Bounds on the magnetization of the ionic Hubbard model on a chain with four-rings and five sites per cell at n = 1

Spin-½ electrons move on an infinite one-dimensional lattice with sites A, B, C, D and E in each cell. Each cell's bonds, with the far end's cell offset in brackets, are of two types:
  α: A–B, B–C, A–B(1), C–B(1)
  β: A–D, C–E
Coordination numbers are 3 for A and C, 4 for B, and 1 for D and E.

  H = −Σ_bonds t T_ij + Σ_sites [(U/2) q_i² + ε q_i],

with T_ij = Σ_σ (c†_iσ c_jσ + h.c.) and q_i = n_i − 1. Here t = 1 and U = 2; ε = −1 on A and C; ε = 1 on B, D and E. There is n = 1 electron per site. Let m be twice the total Sᶻ per site, and e(m) the lowest energy per site at that m. How large can m be in a ground state, with and without a field term −b m?

Bounds are rounded outwards (lower ones down, upper ones up), and the lines' intercepts down. Percentages come from the printed numbers, and the percentage of saturation is rounded up.

Lower bounds come from Anderson's argument. In a symmetry-averaged state equivalent terms have equal means, so one cell of H − μ Σ q_i − 2bSᶻ has the same mean as any cluster operator h with the same total coefficient for each type of term. That mean is at least the lowest level of h over all particle numbers. The equivalent sites are A ~ C and D ~ E. The coefficients are optimized on the sites A0 B0 D0 B1, and then on A0 B0 C0 D0 E0 A1 B1 C1, there with T_ij and S_i·S_j allowed on further pairs (S_i the spin at i), in 14 s a point. Sites are named by position, so B1 is site B of cell 1. Upper bounds are from matrix-product states of bond dimension up to 56. The gap between the two is given relative to the energy 1.006 that the lowest trial state gains over uncorrelated sites, filled at random so as to minimize just the on-site terms. These have energy 0.

At m = 1/5, with sites numbered from 1 as listed, the coefficients on four sites, at μ = 0.25 and b = 0, round to
  h = −4(T_12 + T_14)/2 − 2 T_13 + 2 q_1² + (q_2² + q_4²)/2 + 2 q_3² − 2.5 q_1 + 0.75(q_2 + q_4)/2 + 1.5 q_3.
With 0, 1, 2, … electrons the lowest levels are about 5.25, −1.19, −5.71, −5.830, −5.827, −5.19, −3.68, −0.004, 4.75. The proved minimum gives e ≥ −5.8296/5 ≥ −1.166.

At m = 13/15, the coefficients on four sites, at μ = −0.27 and b = 2.43, round to
  h = −4(T_12 + T_14)/2 − 2 T_13 + 2 q_1² + (q_2² + q_4²)/2 + 2 q_3² − 1.46 q_1 + 1.27(q_2 + q_4)/2 + 2.54 q_3 − 9.72 Sᶻ_1 − 4.86(Sᶻ_2 + Sᶻ_4)/2 − 9.72 Sᶻ_3.
The levels are about 2.65, −7.29, −11.07, −12.152, −12.154, −11.61, −9.26, −3.05, 7.35. The proved minimum gives e ≥ [−12.1543 + 2.43 × 13/3]/5 ≥ −0.325.

The table's other lower bounds, including all those on 8 sites, come from separate certificates that are not shown. Unless stated otherwise, what follows uses the better lower bound in each row. Full polarization is m = 1. Each certificate holds at every m, as a line of slope b below e(m).
m | lower bound, 4 sites | lower bound, 8 sites | upper bound | gap | the better bound's line
0 | −1.166 | −1.054 | −1.001 | 5.3% | −1.054
1/5 | −1.166 | −1.054 | −1.006 | 4.8% | −1.057 + 0.015m
2/5 | −1.157 | −0.904 | −0.834 | 7.0% | −1.256 + 0.879m
3/5 | −0.938 | −0.724 | −0.663 | 6.1% | −1.277 + 0.921m
4/5 | −0.487 | −0.472 | −0.420 | 5.2% | −2.359 + 2.358m
13/15 | −0.325 | −0.315 | −0.292 | 2.3% | −2.359 + 2.358m
The fully polarized state is a single product state, with e(1) = 0 exactly.

Without a field, no line may lie above a trial energy at the ground state's m. Here the state with m = 1/5 reaches −1.006, so m ≤ (−1.006 + 1.256)/0.879 ≤ 0.29. That is 29% of saturation at most. By convexity and spin reversal e(0) is the minimum, so full polarization costs at least 0.000 + 1.006 = 1.006 and at most 0.000 + 1.054 = 1.054 per site. To beat the state with m = 13/15, saturation needs b ≥ (0.000 + 0.292)/(2/15) ≥ 2.190.

In a field, m minimizes e − bm. A line a + sm and a trial value Φ of e − bm then require a + (s − b)m ≤ Φ.
  At b = 0.5 the state with m = 1/5 reaches −1.106, so m ≥ (−1.106 + 1.054)/(0 − 0.5) ≥ 0.10 and m ≤ (−1.106 + 1.256)/(0.879 − 0.5) ≤ 0.40.
  At b = 0.9 the state with m = 3/5 reaches −1.203, so m ≥ (−1.203 + 1.054)/(0 − 0.9) ≥ 0.16 and m ≤ (−1.203 + 2.359)/(2.358 − 0.9) ≤ 0.80.
  At b = 1.4 the state with m = 4/5 reaches −1.540, so m ≥ (−1.540 + 1.277)/(0.921 − 1.4) ≥ 0.54 and m ≤ (−1.540 + 2.359)/(2.358 − 1.4) ≤ 0.86.
  At b = 1.9 the state with m = 4/5 reaches −1.940, so m ≥ (−1.940 + 1.277)/(0.921 − 1.9) ≥ 0.67 and m ≤ (−1.940 + 2.359)/(2.358 − 1.9) ≤ 0.92.

Convexity also brackets the field that holds a given m between chords (lower limits under 0.01 are left out):
  m = 1/5: b ≤ (−0.663 + 1.054)/0.4 ≤ 0.98
  m = 2/5: b ≥ (−0.904 + 1.006)/0.2 ≥ 0.51 and b ≤ (−0.663 + 0.904)/0.2 ≤ 1.21
  m = 3/5: b ≥ (−0.724 + 1.006)/0.4 ≥ 0.70 and b ≤ (−0.420 + 0.724)/0.2 ≤ 1.52
  m = 4/5: b ≥ (−0.472 + 0.663)/0.2 ≥ 0.95 and b ≤ (0.000 + 0.472)/0.2 ≤ 2.36
  m = 13/15: b ≥ (−0.315 + 0.420)/(1/15) ≥ 1.57 and b ≤ (0.000 + 0.315)/(2/15) ≤ 2.37